Which solvable potential comes closest to a Song–Lin-type potential for bottom–charm mesons?

In the continuum in three dimensions, H = −0.4∇² + V(r), in GeV and GeV⁻¹, for a reduced mass of 1.25, with V(r) = −0.9/√r + 0.5√r. With n radial nodes, bound the levels (n = 0, ℓ = 3), (n = 1, ℓ = 2), (n = 3, ℓ = 0) and (n = 2, ℓ = 3) by pointwise comparison with solvable potentials. Errors, in brackets, are relative to the kinetic energy.

Bounds are rounded outwards (lower ones down, upper ones up). Errors and the gap come from the printed numbers.

Let U be V plus the centrifugal term. If U − W ≥ c everywhere, min–max puts each level above c plus W's level, and U − W ≤ c puts it below. Each c is proved in interval arithmetic, for rounded parameters. Only some of the forms tried are listed. On each side the last is the best, leaving aside any that barely improves on a simpler one. Errors are measured from the middle of the node count's interval.

For n = 0, ℓ = 3, U = −0.9/√r + 0.5√r + 4.8/r², and a validated node count gives 0.99212 < E < 0.99213, with a kinetic energy near 0.373.
- The Coulomb form, W = 0.4[s(s − 1)/r² − b/r], has the level 0.4[−b²/(2n + 2s)²]. With s = 4 and b = 7.61: W = 4.8/r² − 3.044/r and U − W ≥ 1.3102, tightest at r ≈ 4.2. Adding 0.4[−(7.61/8)²] ≈ −0.3620 gives E ≥ 0.948 (12%).
- The Pöschl–Teller form, W = 0.4[α²s(s − 1)/sinh²(αr) − α²b(b + 1) sech²(αr)], has the level 0.4[−α²(b − s − 2n)²] if b > s + 2n. With α = 0.16, s = 3.45 and b = 9.86: W = 0.0865536/sinh²(0.16r) − 1.096495104 sech²(0.16r) and U − W ≥ 1.40978, tightest at r ≈ 3.0 and 5.7. Adding 0.4[−(0.16·6.41)²] ≈ −0.42074 gives E ≥ 0.9890 (0.84%).
- From below, the search found no gain from moving s away from 4 in the Coulomb form.
- The oscillator form, W = 0.4[s(s − 1)/r² + b²r²], has the level 0.4[b(4n + 2s + 1)]. With s = 4 and b = 0.207: W = 4.8/r² + 0.0171396r² and U − W ≤ 0.2903, tightest at r ≈ 4.7. Adding 0.4[0.207·9] ≈ 0.7452 gives E ≤ 1.036 (12%).
- The trigonometric Rosen–Morse form, W = 0.4[s(s − 1)α²/sin²(αr) − bα cot(αr)], has the level 0.4[−b²/(2n + 2s)² + α²(n + s)²] inside a wall at π/α. With α = 0.19, s = 4.82 and b = 8.4: W = 0.265875056/sin²(0.19r) − 0.6384 cot(0.19r) and U − W ≤ 0.96272, tightest at r ≈ 3.0 and 5.5. Adding 0.4[0.9158² − (8.4/9.64)²] ≈ 0.03176 gives E ≤ 0.9945 (0.64%).
- From above, the search found no gain from moving s away from 4 in the oscillator form.
The gap is 1.5%. This is how far the two best curves lie from U:
r | 2.3 | 3.3 | 4.4 | 5.8 | 7.4
probability inside r | 2% | 16% | 49% | 84% | 98%
Pöschl–Teller, below | 0.01184 | 0.00049 | 0.00209 | 0.00006 | 0.01117
trigonometric Rosen–Morse, above | 0.00819 | 0.00032 | 0.00114 | 0.00033 | 0.01282

For n = 1, ℓ = 2, U = −0.9/√r + 0.5√r + 2.4/r², and a validated node count gives 1.07946 < E < 1.07947, with a kinetic energy near 0.386.
- Coulomb, with s = 3 and b = 7.63: W = 2.4/r² − 3.052/r and U − W ≥ 1.3121, tightest at r ≈ 4.2. Adding 0.4[−(7.63/8)²] ≈ −0.3639 gives E ≥ 0.948 (34%).
- Pöschl–Teller, with α = 0.17, s = 2.51 and b = 9.74: W = 0.043813556/sinh²(0.17r) − 1.209263856 sech²(0.17r) and U − W ≥ 1.3851, tightest at r ≈ 2.0 and 6.5. Adding 0.4[−(0.17·5.23)²] ≈ −0.3162 gives E ≥ 1.068 (3.0%).
- Oscillator, with s = 3 and b = 0.178: W = 2.4/r² + 0.0126736r² and U − W ≤ 0.4056, tightest at r ≈ 5.5. Adding 0.4[0.178·11] ≈ 0.7832 gives E ≤ 1.189 (28%).
- Trigonometric Rosen–Morse, with α = 0.2, s = 3.79 and b = 7.43: W = 0.1691856/sin²(0.2r) − 0.5944 cot(0.2r) and U − W ≤ 0.96135, tightest at r ≈ 2.1 and 6.5. Adding 0.4[0.958² − (7.43/9.58)²] ≈ 0.12650 gives E ≤ 1.0879 (2.2%).

For n = 3, ℓ = 0, U = −0.9/√r + 0.5√r, and a validated node count gives 1.2509 < E < 1.2510, with a kinetic energy near 0.414.
- Pöschl–Teller, with α = 0.22, s = 0.69 and b = 9.44: W = −0.004141104/sinh²(0.22r) − 1.907997696 sech²(0.22r) and U − W ≥ 1.3025, tightest at r ≈ 0.47 and 7.3. Adding 0.4[−(0.22·2.75)²] ≈ −0.1464 gives E ≥ 1.156 (23%).
- Oscillator, with s = 1 and b = 0.142: W = 0.0080656r² and U − W ≤ 0.5882, tightest at r ≈ 7.2. Adding 0.4[0.142·15] ≈ 0.8520 gives E ≤ 1.441 (46%).
- Trigonometric Rosen–Morse, with α = 0.22, s = 1.88 and b = 5.19: W = 0.032029184/sin²(0.22r) − 0.45672 cot(0.22r) and U − W ≤ 0.9754, tightest at r ≈ 0.90 and 8.1. Adding 0.4[1.0736² − (5.19/9.76)²] ≈ 0.3479 gives E ≤ 1.324 (18%).

For n = 2, ℓ = 3, U = −0.9/√r + 0.5√r + 4.8/r², and a validated node count gives 1.4239 < E < 1.4240, with a kinetic energy near 0.427.
- Coulomb, with s = 4 and b = 12: W = 4.8/r² − 4.8/r and U − W ≥ 1.6573, tightest at r ≈ 6.0. Adding 0.4[−(12/12)²] ≈ −0.4000 gives E ≥ 1.257 (39%).
- Pöschl–Teller, with α = 0.12, s = 3.38 and b = 14.9: W = 0.046335744/sinh²(0.12r) − 1.3646016 sech²(0.12r) and U − W ≥ 1.7368, tightest at r ≈ 2.7 and 9.2. Adding 0.4[−(0.12·7.52)²] ≈ −0.3257 gives E ≥ 1.411 (3.0%).
- Oscillator, with s = 4 and b = 0.129: W = 4.8/r² + 0.0066564r² and U − W ≤ 0.6701, tightest at r ≈ 8.1. Adding 0.4[0.129·17] ≈ 0.8772 gives E ≤ 1.548 (29%).
- Trigonometric Rosen–Morse, with α = 0.15, s = 5.07 and b = 10.5: W = 0.1857141/sin²(0.15r) − 0.63 cot(0.15r) and U − W ≤ 1.206, tightest at r ≈ 2.6 and 9.1. Adding 0.4[1.0605² − (10.5/14.14)²] ≈ 0.2293 gives E ≤ 1.436 (2.8%).

By these comparisons, the step from (n = 0, ℓ = 3) up to (n = 1, ℓ = 2) is between 0.073 and 0.099, which proves their order.